Barta bounds for the 3dδ level of SN²²⁺ at R = 0.8

An electron in ℝ³ has H = −½Δ − 16/r_A − 7/r_B in atomic units, with A and B fixed 0.8 apart. With ξ = (r_A+r_B)/0.8 and η = (r_B−r_A)/0.8, 3dδ is ρ²e^(2iφ)f(ξ)g(η), in cylindrical ρ and φ, where f has no node and g has no node. We enclose its energy E without any integral.

Bounds are rounded outwards (lower ones down, upper ones up). Gaps come from the printed bounds.

The atomic ψ = ρ²e^(2iφ)exp(−(16/3)r_A) has Hψ/ψ = −128/9 − 7/r_B, which has no floor. With both cusps, ρ²e^(2iφ)exp(−(16/3)r_A − (7/3)r_B) has Hψ/ψ = −305/18 − (112/9)cos θ, where AB subtends θ at the electron, so −529/18 ≤ E ≤ −9/2.

For E = −(25/8)p², 2r_Ar_B(H−E) acts on fg as the sum of
X = −(ξ²−1)∂² − 6ξ∂ + p²(ξ²−1) − 18.4ξ and Y = −(1−η²)∂² + 6η∂ + p²(1−η²) − 7.2η.
X's lowest eigenvalue α and Y's lowest β grow with p and cancel at 3dδ, so α + β ≥ 0 at some p proves E ≥ −(25/8)p². By Barta's inequality they lie within the ranges of Xf/f and Yg/g for positive trial functions.

From below, take p = 2.67, t = (ξ−1)/(ξ+1) in [0,1), and f = (ξ+1)^(0.45) e^(−2.67ξ)h(t). Then Xf/f has the term (5.34×3.45 − 18.4)ξ ≥ 0.023, and the rest is −3.753 − 1.1025t − [t(1−t)²h″ + (3 − 11.78t − 1.9t²)h′]/h. Put h = exp(∫v dt) with v = 0.1. That makes the rest
−4.053 + 0.0655t + 0.21t² − 0.01t³,
which runs from −4.0530 at t = 0 to −3.7875 at 1. Adding the ξ term's 0.023, α ≥ −4.030.
Put g = exp(∫v dη) with v = 1.3 + 0.8η. Then Yg/g = 7.1289 − 7.2η − 7.1289η² − (1−η²)(2.49 + 2.08η + 0.64η²) + 6η(1.3 + 0.8η)
= 4.6389 − 1.48η − 0.4789η² + 2.08η³ + 0.64η⁴,
whose turning and end values are 4.2000 at η = −1, 5.0447 at −0.45, 4.0787 at 0.51 and 5.4000 at 1. So β ≥ 4.078, α + β ≥ 0.048, and E ≥ −(25/8)(2.67)² ≥ −22.28. Here and below, coefficients are shown rounded, but each step and value uses the exact ones.

From above, take p = 2.635, and f = (ξ+1)^(0.49) e^(−2.635ξ)h(t). Then Xf/f has the term (5.27×3.49 − 18.4)ξ ≤ −0.0077, and the rest is −4.0523 − 1.2201t − [t(1−t)²h″ + (3 − 11.56t − 1.98t²)h′]/h. Put h = exp(∫v dt) with v = 0.09. That makes the rest
−4.3223 − 0.1878t + 0.1944t² − 0.0081t³,
whose turning and end values are −4.3223 at t = 0, −4.3686 at 0.50 and −4.3238 at 1. Adding the ξ term's −0.0077, α ≤ −4.330.
Put g = exp(∫v dη) with v = 1.54 + 0.37η. Then Yg/g = 6.9432 − 7.2η − 6.9432η² − (1−η²)(2.7416 + 1.1396η + 0.1369η²) + 6η(1.54 + 0.37η)
= 4.2016 + 0.9004η − 2.1185η² + 1.1396η³ + 0.1369η⁴,
whose turning and end values are 0.1800 at η = −1, 4.3135 at 0.28, 4.2055 at 0.81 and 4.2600 at 1. So β ≤ 4.314, α + β ≤ −0.016, and E ≤ −(25/8)(2.635)² ≤ −21.69.

At p = 2.67, α's floor −4.030 becomes −4.84 without the coefficient 0.1. At p = 2.67, β's floor 4.078 becomes −2.40 without the coefficient 1.3 and −0.60 without the coefficient 0.8. Without (ξ+1)^(0.45), Xf/f would fall like −2.38ξ and give no bound.

Tuning p and the polynomials in the two exponents, of the listed degrees in t and η, gives these bounds on E. It starts from a fit to the finite-difference results below. The slack is how far the floors lie under α and β at the true p.
degrees | lower | upper | gap/(−E) | slack under α, β | time
0, 0 | −48.5 | −16.3 | 147% | 0.9, 11 | 3 ms
0, 1 | −29.5 | −21.1 | 38% | 0.9, 4 | 30 ms
1, 2 | −22.17 | −21.73 | 2.0% | 0.002, 0.2 | 60 ms
1, 3 | −21.906 | −21.831 | 0.34% | 0.002, 0.02 | 50 ms
2, 4 | −21.8765 | −21.8724 | 0.019% | 0.0002, 0.0006 | 60 ms
3, 6 | −21.87576 | −21.87543 | 0.0015% | <10⁻⁶, 0.0001 | 80 ms
4, 8 | −21.875616 | −21.875595 | 9.6×10⁻⁵% | <10⁻⁶, 1×10⁻⁵ | 0.1 s

Finite differences, uncertified, give E ≈ −21.8756 and α = −β ≈ −4.249. At degree 2, the best Yg/g touches its floor at −1.00 (weight 0.08) and 0.51 (weight 0.92), the weights being the Lagrange multipliers of the search for the highest floor. As a distribution these have ⟨η⟩ = 0.39 and ⟨η²⟩ = 0.32, against the true 0.40 and 0.26.